Critical couplings of the well r²/(1 + r²)⁴ in four dimensions, from Birman–Schwinger traces

In the continuum in four dimensions, H = −∇² − g v(r) (ħ = 1, mass ½), with v(r) = r²/(1 + r²)⁴. Bound states with ℓ = 0 appear at couplings g₁ < g₂ < …. Bound the first two from the sums Tₙ = Σⱼ gⱼ⁻ⁿ, then repeat for ℓ = 1 and for ℓ = 2.

Bounds are rounded outwards (lower ones down, upper ones up). Percentages come from the printed numbers.

At zero energy the radial function is f, with f″ + 3f′/r = −g v f and f(0) = 1. It decays when the Jost function D(g) = f(∞) vanishes. Expanding f = Σ(−g)ⁿfₙ gives f₀ = 1 and fₙ₊₁(r) = ∫₀^r s v(s) [1 − (s/r)²] fₙ(s) ds/2, and these nested integrals were enclosed with piecewise Taylor polynomials in 0.8 s. With D = Σ(−g)ⁿdₙ:

d₁ = ∫ r v dr/2 = 1/24 ≈ 0.04166667
d₂ ≈ 0.0005208333, d₃ ≈ 3.100198×10⁻⁶, d₄ ≈ 1.076458×10⁻⁸, d₅ ≈ 2.446495×10⁻¹¹, d₆ ≈ 3.920665×10⁻¹⁴

Decimals are shown rounded, and later steps use unrounded values. D is the determinant Π(1 − g/gⱼ) of a positive kernel, so T₁ = d₁, T₂ = d₁T₁ − 2d₂, and so on by Newton's identities:

T₂ ≈ 0.0017361111 − 0.0010416667 ≈ 0.0006944444
T₃ ≈ 0.000028935185 − 0.000021701389 + 9.300595×10⁻⁶ ≈ 0.00001653439
T₄ ≈ 6.889330×10⁻⁷ − 3.616898×10⁻⁷ + 1.291749×10⁻⁷ − 4.305831×10⁻⁸ ≈ 4.133598×10⁻⁷
T₅ ≈ 1.043838×10⁻⁸, T₆ ≈ 2.642095×10⁻¹⁰

Positivity means Tₙ^(−1/n) < g₁ < Tₙ₋₁/Tₙ. By Bonferroni's inequalities, the first zero of D cut off at order n is a lower bound for odd n and an upper one for even n. A validated node count gives 39.478417 < g₁ < 39.478418, and brackets give each printed bound's relative error, from the middle of that interval.

n | Tₙ^(−1/n) | Tₙ₋₁/Tₙ | zero at order n
1 | 24.0 (39%) | none | 24.0 (39%)
2 | 37.9 (4.0%) | 60.1 (52%) | none
3 | 39.25 (0.58%) | 42.1 (6.6%) | 37.9 (4.0%)
4 | 39.438 (0.10%) | 40.01 (1.3%) | 39.66 (0.46%)
5 | 39.4705 (0.020%) | 39.61 (0.33%) | 39.467 (0.029%)
6 | 39.4767 (0.0044%) | 39.508 (0.075%) | 39.47895 (0.0013%)

Four traces also define a 2×2 Ritz problem, (T₁ − gT₂)(T₃ − gT₄) = (T₂ − gT₃)², or g² − 420.0000g + 15120.00 = 0. Its roots G₁ ≈ 39.765 and G₂ ≈ 380.24 give g₁ ≤ 39.77, 1.8 times closer than T₃/T₄, and g₂ ≤ 381. Taking G₂⁻⁴ ≈ 4.78×10⁻¹¹ out of T₄ raises that trace's bound from 39.4382 to g₁ ≥ 39.4394, which removes 3.0% of its error. Taking G₁⁻² ≈ 0.00063241 out of T₂ gives g₂ ≥ 126, which is 20% below the node count's g₂ ≈ 157.91.

For ℓ = 1, the kernel is [1 − (s/r)⁴]/4:
d₁ = ∫ r v dr/4 = 1/48 ≈ 0.02083333
d₂ ≈ 0.0001659608, d₃ ≈ 7.102625×10⁻⁷, d₄ ≈ 1.904640×10⁻⁹
T₂ ≈ 0.0004340278 − 0.0003319215 ≈ 0.0001021063
T₃ ≈ 2.1272137×10⁻⁶ − 3.4575159×10⁻⁶ + 2.1307875×10⁻⁶ ≈ 8.004853×10⁻⁷
T₄ ≈ 1.6676778×10⁻⁸ − 1.6945632×10⁻⁸ + 1.4797136×10⁻⁸ − 7.618561×10⁻⁹ ≈ 6.909721×10⁻⁹
Then g² − 960.9104g + 96543.47 = 0, so 109.68 ≤ g₁ ≤ 114.0 and, from T₃, 199 ≤ g₂ ≤ 847.

For ℓ = 2, the kernel is [1 − (s/r)⁶]/6:
d₁ = ∫ r v dr/6 = 1/72 ≈ 0.01388889
d₂ ≈ 0.00008062837, d₃ ≈ 2.669720×10⁻⁷, d₄ ≈ 5.778504×10⁻¹⁰
T₂ ≈ 0.00019290123 − 0.00016125675 ≈ 0.00003164448
T₃ ≈ 4.39506733×10⁻⁷ − 1.119838540×10⁻⁶ + 8.00916056×10⁻⁷ ≈ 1.205842×10⁻⁷
T₄ ≈ 1.6747812×10⁻⁹ − 2.5514434×10⁻⁹ + 3.7079447×10⁻⁹ − 2.3114014×10⁻⁹ ≈ 5.198811×10⁻¹⁰
Then g² − 1781.834g + 352420.3 = 0, so 209.4 ≤ g₁ ≤ 227 and, from T₃, 306 ≤ g₂ ≤ 1556.

In these two cases node counts give g₁ ≈ 110.47 and 213.29, and g₂ ≈ 273.82 and 421.70, so g₂/g₁ goes from 4.00 to 2.48 and 1.98. Bargmann's 1/T₁ now falls short of g₁ by 57% and 66%, and T₂^(−1/2) by 10% and 17%. These intervals don't order the second ℓ = 0 level and the first ℓ = 2 level, which the node count puts at g ≈ 157.91 and 213.29.

Where the rounded working above lands on a short decimal, the bound is taken one unit further out, to allow for the digits not shown.